The first heavy-hole miniband of a GaAs/AlGaAs superlattice with eight layers in 19 nm

At zero in-plane momentum, a heavy hole's envelope u(z) has H = −(d/dz) p (d/dz) + V, with p = (38.1/m) meV nm² for a relative mass m. These model layers repeat without end:

layer | material | d (nm) | V (meV) | m
1 | Al0.4Ga0.6As | 0.5 | 200 | 0.39
2 | GaAs | 3 | 0 | 0.35
3 | Al0.4Ga0.6As | 0.5 | 200 | 0.39
4 | GaAs | 4 | 0 | 0.35
5 | Al0.4Ga0.6As | 1.5 | 200 | 0.39
6 | GaAs | 5 | 0 | 0.35
7 | Al0.4Ga0.6As | 0.5 | 200 | 0.39
8 | GaAs | 4 | 0 | 0.35

Enclose miniband 1 for all Bloch vectors, in meV.

All bounds are rounded outwards (lower ones down, upper ones up). Widths, gaps and percentages come from the printed bounds.

A free (Neumann) cut lets u jump, so it can only lower the levels. A hard (Dirichlet) one forces u = 0, and can only raise them. Neither leaves any dependence on the Bloch vector. Cutting all eight interfaces leaves boxes with levels V + p(jπ/d)², from j = 0 if free and j = 1 if hard. Here p ≈ 97.7, 108.857, 97.7, 108.857, 97.7, 108.857, 97.7, 108.857 and pπ²/d² ≈ 3857, 119, 3857, 67.1, 429, 43.0, 3857, 67.1. Rounded outwards, the free levels start 0, 0 and the hard ones 43, 68.

Cutting through the middles of layers 1, 3, 5 and 7 leaves four wells.

between layers | lowest free levels ≥ | lowest hard levels ≤
1 and 3 | 23.58 | 86.04
3 and 5 | 22.63 | 45.03
5 and 7 | 16.97, 75.45 | 31.04, 123.96
7 and 1 | 17.16 | 52.27

Sorted, these put miniband 1 in [16.97, 31.04] and miniband 2 above 17.16, which doesn't separate them.

Each level is certified by a count. A layer's solution with end values u and w gives ⟨H − E⟩ = a(u² + w²) − 2buw, where q = √(|E − V|/p), a = pq cot qd and b = pq/sin qd (hyperbolic if E < V). Adding these forms gives an exact Schur complement, a cyclic matrix in which neighbouring interfaces couple by −b (the last by +b if u is antiperiodic). So the levels below E number Σ ⌊qd/π⌋, over layers with E > V, plus that matrix's negative pivots (Wittrick–Williams).

By Floquet theory the bottom of miniband 1 is the first periodic level. At E = 18.52, with p and q unrounded in the later columns:

layer | E − V | q | qd | a | b
1 | −181.48 | 1.3630 | 0.681 | 224.734 | 181.042
2 | 18.52 | 0.4125 | 1.237 | 15.550 | 47.517
3 | −181.48 | 1.3630 | 0.681 | 224.734 | 181.042
4 | 18.52 | 0.4125 | 1.650 | −3.558 | 45.041
5 | −181.48 | 1.3630 | 2.044 | 137.690 | 35.061
6 | 18.52 | 0.4125 | 2.062 | −24.039 | 50.930
7 | −181.48 | 1.3630 | 0.681 | 224.734 | 181.042
8 | 18.52 | 0.4125 | 1.650 | −3.558 | 45.041

From the interface before layer 1, the diagonal is 221.176, 240.284, 240.284, 221.176, 134.132, 113.651, 200.695, 221.176 and the corner entry −45.041. These rounded entries have pivots 221, 92.1, 216, 69.3, 105, 102, 175, 0.11, of the same signs as the exact ones, so the count is 0 + 0 = 0 and the bottom is above 18.52.

The top of miniband 1 is the first antiperiodic level. At E = 19.03:

layer | E − V | q | qd | a | b
1 | −180.97 | 1.3610 | 0.681 | 224.654 | 181.081
2 | 19.03 | 0.4181 | 1.254 | 14.905 | 47.893
3 | −180.97 | 1.3610 | 0.681 | 224.654 | 181.081
4 | 19.03 | 0.4181 | 1.672 | −4.642 | 45.750
5 | −180.97 | 1.3610 | 2.042 | 137.523 | 35.116
6 | 19.03 | 0.4181 | 2.091 | −26.045 | 52.439
7 | −180.97 | 1.3610 | 0.681 | 224.654 | 181.081
8 | 19.03 | 0.4181 | 1.672 | −4.642 | 45.750

From the interface before layer 1, the diagonal is 220.012, 239.559, 239.559, 220.012, 132.881, 111.478, 198.609, 220.012 and the corner entry 45.750. These rounded entries have pivots 220, 90.5, 214, 66.9, 102, 99.3, 171, −0.13, of the same signs as the exact ones, so the count is 0 + 1 = 1 and the top is below 19.03.

Bisecting on the same count gives the levels for each choice of cut:

cut at | bottom ≥ | top ≤ | excess over the last row's width | time
every interface | 0 | 43 | 8569% | –
every barrier | 16.97 | 31.04 | 2737% | 0.1 s
middle of layer 1 only | 17.46 | 20.57 | 527% | 51 ms on average
middle of layer 2 only | 18.16 | 19.63 | 196% | –
middle of layer 3 only | 18.458 | 19.215 | 53% | –
middle of layer 4 only | 18.381 | 19.042 | 33% | –
middle of layer 5 only | 18.22 | 19.41 | 140% | –
middle of layer 6 only | 16.58 | 23.07 | 1208% | –
middle of layer 7 only | 17.76 | 24.74 | 1307% | –
middle of layer 8 only | 17.56 | 22.68 | 932% | –
no cut | 18.526 | 19.022 | – | 46 ms

The free cut in layer 1 loses about 1.1 at the bottom. Adding γu² just after it and subtracting γu² just before it changes nothing in the uncut crystal, but makes the bound 18.181 at γ = −14, 18.526 at γ = −27 and 10.087 at γ = −54 meV nm. These γ are chosen from the uncut crystal's edge state, as about half, once and twice its p(du/dz)/u ≈ −27.2 there.

With no cut, the bottom is also at most 18.527 and the top at least 19.021, so the width lies in [0.494, 0.496]. Miniband 2 starts in [24.814, 24.815], so the gap above lies in [5.792, 5.794].